The dipole polarizability of a harmonic well with a Lorentzian bump, in two dimensions

One particle moves in the 2D continuum with H = −½∇² + V and V = r²/2 + (8/3)/(r² + 1/3). The positive function ψ = (1 + 3r²) exp(−r²/2) solves Hψ = Eψ with E = 3, and so is the ground state. For W = r cos φ, bound α = 2⟨Wψ|(H − E)⁻¹|Wψ⟩/⟨ψ|ψ⟩ from both sides, using only averages in ψ. Bounds are rounded outwards. Widths are taken from the printed bounds; other table entries, intermediate steps and diagnostics use unrounded values.

As an exception, percentages come from the printed numbers.

The density ψ² has ⟨r²⟩ = 67/25 and ⟨r⁴⟩ = 254/25. With u = rψ′/ψ, ⟨u²⟩ = 86/25, ⟨u²r²⟩ = 102/5 and ⟨u²r⁴⟩ = 696/5, and by parts ⟨2urᵏ⟩ = −(k + 2)⟨rᵏ⟩. The angular factor Y = cos φ has mean square 1/2, and −r²∇²Y = Y.

For a trial response Fψ, the energy above E is ½⟨|∇F|²⟩, so Hylleraas's principle reads α ≥ ⟨4FW − |∇F|²⟩. With F = f(r)Y this is (1/2)⟨4fr − f′² − f²/r²⟩. The best multiple of r gives Kirkwood's α ≥ (1/2)×(134/25)²/2 = 4489/625 ≈ 7.182. Adding r³ gives the matrix [2, 268/25; 268/25, 508/5] and source v = (134/25, 508/25), so f = 8509r/2299 − 438r³/2299 and α ≥ (1/2)×(917702/57475) = 458851/57475 ≈ 7.9834.

From above, take any flow J that carries the induced charge, −∇·(ψ²J) = 2ψ²W. Then ⟨4FW − |∇F|²⟩ = ⟨|J|² − |J − ∇F|²⟩, so α ≤ ⟨|J|²⟩ (Thomson's principle), with no need for a gap. For J = aY r̂ + br∇Y, any a(r) fixes b = 2r² + ra′ + (1 + 2u)a, and α ≤ (1/2)⟨a² + b²⟩. A purely angular flow gives α ≤ 2⟨r⁴⟩ = 508/25 = 20.32. For a = c, the bound is (1/2)[1016/25 − 2×(402/25)c + Bc²], with B = 4×(86/25) − 2 = 294/25. At c = 67/49 it is α ≤ 457/49 ≈ 9.327. Two terms have B = [294/25, 1236/25; 1236/25, 7316/25] and the source 3v, so a = 44057/25967 − 2034r²/25967 and α ≤ 5885687/649175 ≈ 9.0665.

With n terms on each side (powers 1, 3, 5, 7, … in f, and one lower in a):
n | ms | α ≥ | α ≤ | width/α
1 | 2 | 7.18 | 9.33 | 25%
2 | 5 | 7.98 | 9.07 | 13%
3 | 11 | 8.28 | 8.94 | 7.7%
4 | 15 | 8.42 | 8.86 | 5.1%
6 | 40 | 8.53 | 8.76 | 2.7%
8 | 68 | 8.57 | 8.71 | 1.6%
12 | 200 | 8.598 | 8.655 | 0.66%

Before rounding, the width is exactly ⟨|J − ∇F|²⟩. Kirkwood's value, 4489/625, is 17% too low. Read backwards with the last row, Unsöld's α ≤ 2⟨W²⟩/Δ limits the gap Δ from E to this channel's spectrum to at most 0.3118.